Lehmann's bounds on four ¹B₂ levels of Li₃⁷⁺ (isosceles triangle with apex angle 120°, R = 0.8 bohr)

Two electrons move in the continuum around fixed nuclei: Li(1) and Li(3) are each a distance R from Li(2), at an angle of 120°, where R = 0.8. In atomic units Ĥ = h₁ + h₂ + 1/r₁₂, with h = −∇²/2 − 3/r_Li(1) − 3/r_Li(2) − 3/r_Li(3). Energies omit the nuclear repulsion, 2·9/0.8 + 9/1.3856 ≈ 28.995. The point group is C2v, with Li(1) at (0, 0.69, −0.13), Li(2) at (0, 0, 0.27) and Li(3) at (0, −0.69, −0.13). In the sector ¹B₂ (transforming like y), the levels are E₀ ≤ E₁ ≤ …, with each multiplet counted once. Enclose the lowest few together.

Energy bounds are rounded outwards (lower ones and ρ down, upper ones up), and certified gaps are rounded up. Heights above E₀ and their percentages come from the printed bounds.

The states of h below −1.96 are counted by the eigenvalues above 1 of its Birman–Schwinger kernel. Expanding that in 1950 Sturmians, with a bound on the rest, shows that eigenvalue number 30 is at most 0.982, so there are only 29: 12×a₁ + 7×b₂ + 7×b₁ + 3×a₂. Gaussian orbitals |i⟩ approximate those, and 5×a₁ + 3×b₂ + 3×b₁ + a₂ more allow for correlation. Bounds on their residuals prove h ≥ Σ eᵢ|i⟩⟨i| − 1.96(1 − P), where P projects on all 41. These are the main ones used below, with their radius about the centre of charge, their mean inverse distance from each kind of centre (which shows where they sit) and their e:

orbital | √⟨r²⟩ | ⟨1/r_Li(1)⟩ | ⟨1/r_Li(2)⟩ | e
1a₁ | 0.587 | 1.54 | 2.71 | −12.540
1b₂ | 0.823 | 2.07 | 1.30 | −9.935
2a₁ | 0.836 | 1.64 | 2.08 | −8.193
3a₁ | 1.1 | 1.12 | 1.20 | −5.869
2b₂ | 1.3 | 0.97 | 1.01 | −4.593
3b₂ | 1.7 | 0.82 | 0.72 | −4.085
4b₂ | 1.8 | 0.73 | 0.68 | −2.833
5b₂ | 2.5 | 0.53 | 0.55 | −2.521

Without repulsion a configuration has its bare energy, the sum of its e. A state with an electron outside P is only known to lie above −12.540 − 1.96 = −14.500, a ceiling on every bound from these orbitals. Bazley's projection restores part of the repulsion: by Cauchy–Schwarz, 1/r₁₂ is at least the operator that is (Q r₁₂ Q)⁻¹ on a set Q of configurations and 0 elsewhere, so that replacement lowers every level.

Alone in Q, a configuration is lifted by 1/⟨r₁₂⟩, which is less than its true ⟨1/r₁₂⟩, while the others stay at their bare energies. The lowest few are:

sector | configuration | bare | ⟨r₁₂⟩ | bare + 1/⟨r₁₂⟩ | ⟨1/r₁₂⟩
¹B₂ | 1a₁ 1b₂ | −12.540 − 9.935 = −22.475 | 0.7633 | −21.16 | 1.71
¹B₂ | 1b₂ 2a₁ | −9.935 − 8.193 = −18.128 | 0.8589 | −16.96 | 1.65
¹B₂ | 1a₁ 2b₂ | −12.540 − 4.593 = −17.133 | 1.280 | −16.35 | 1.01
¹B₂ | 1a₁ 3b₂ | −12.540 − 4.085 = −16.625 | 1.721 | −16.04 | 0.766
¹B₂ | 1b₂ 3a₁ | −9.935 − 5.869 = −15.804 | 1.162 | −14.94 | 1.16
¹B₂ | 1a₁ 4b₂ | −12.540 − 2.833 = −15.373 | 1.810 | −14.82 | 0.693
¹B₂ | 1a₁ 5b₂ | −12.540 − 2.521 = −15.061 | 2.341 | −14.63 | 0.543

That projection supplies a ρ ≤ Eₙ. Take the lowest n Ritz functions ψ of K correlated Gaussians, with upper bounds λ and residuals r = (Ĥ − λ)ψ. If their matrix of (Ĥ − x)(Ĥ − ρ) has k negative eigenvalues, then at least k levels lie between x and ρ, so Eₙ₋ₖ > x. That is Lehmann's bound. Even with half its kinetic energy, h is certified to stay above −17.5. So with T the electrons' kinetic energy and any s > 0, Ĥ + c ≥ (T + s)/2 for c = 35 + s/2. Dividing the product by Ĥ + c gives a weighted bound, in which (ρ + c)μ takes the place of ‖r‖² when x is near λ, for a certified μ ≥ 2⟨r|(T + s)⁻¹|r⟩. For comparison, "one by one" estimates the gap from applying that to single functions from the top down, each taking as its ρ the better of the result for the level above and Bazley's bound on it.

¹B₂ has 17·10 (a₁⊗b₂) + 10·4 (b₁⊗a₂) = 210 configurations. With Q made from the lowest orbitals:

orbitals | size of Q | E₀ ≥ | E₁ ≥ | E₂ ≥ | E₃ ≥ | E₄ ≥
2 | 1 | −21.165 | −18.128 | −17.133 | −16.625 | −15.804
3 | 2 | −21.130 | −17.133 | −16.906 | −16.625 | −15.804
6 | 4 | −21.112 | −17.133 | −16.886 | −16.625 | −15.373
9 | 13 | −21.070 | −16.877 | −16.303 | −16.016 | −15.373
13 | 21 | −21.068 | −16.862 | −16.301 | −16.012 | −15.373
29 | 105 | −21.049 | −16.840 | −16.259 | −15.984 | −14.866
35 | 159 | −21.006 | −16.779 | −16.201 | −15.965 | −14.831
41 | 210 | −20.948 | −16.742 | −16.192 | −15.931 | −14.825

Take n = 4, ρ = −14.825, s = 10 and c = 40. In brackets is each Ritz value's gap to its weighted lower bound, with both rounded outwards:

K | λ₀ | λ₁ | λ₂ | λ₃ | seconds
8 | −20.440 (14.071) | −16.041 (13.253) | −15.346 (10.136) | −15.074 (7.394) | 0.5
16 | −20.755 (3.757) | −16.444 (7.380) | −15.755 (5.779) | −15.637 (4.438) | 1
32 | −20.820 (0.321) | −16.581 (3.115) | −16.015 (1.964) | −15.838 (2.068) | 2.3
64 | −20.849 (0.072) | −16.636 (0.374) | −16.102 (0.611) | −15.885 (0.576) | 6.5
128 | −20.856 (0.012) | −16.647 (0.063) | −16.116 (0.111) | −15.896 (0.092) | 20
256 | −20.8570 (0.0017) | −16.6494 (0.0093) | −16.119 (0.017) | −15.898 (0.017) | 74

At K = 256, the certified gaps compare with the estimates from the matrix's diagonal alone:

level | ‖r‖²/(ρ − λ) | unweighted gap | μ(ρ + c)/(ρ − λ) | weighted gap | one by one
E₀ | 3.40/6.0320 ≈ 0.56 | 0.59 | 0.000385·25.175/6.0320 ≈ 0.0016 | 0.0017 | 0.0022
E₁ | 3.40/1.8244 ≈ 1.9 | 2.0 | 0.000666·25.175/1.8244 ≈ 0.0092 | 0.0093 | 0.035
E₂ | 2.74/1.294 ≈ 2.1 | 2.3 | 0.000861·25.175/1.294 ≈ 0.017 | 0.017 | 0.10
E₃ | 2.60/1.073 ≈ 2.4 | 2.3 | 0.000709·25.175/1.073 ≈ 0.017 | 0.017 | 0.017

level | leading configurations (uncertified) | best enclosure | height above E₀
E₀ | 1a₁ 1b₂ 98% | [−20.8587, −20.8570] | —
E₁ | 1b₂ 2a₁ 80%, 1a₁ 2b₂ 15% | [−16.6587, −16.6494] | [4.1983, 4.2093] (±0.13%)
E₂ | 1a₁ 2b₂ 78%, 1b₂ 2a₁ 15% | [−16.136, −16.119] | [4.7210, 4.7397] (±0.20%)
E₃ | 1a₁ 3b₂ 94% | [−15.915, −15.898] | [4.9420, 4.9607] (±0.19%)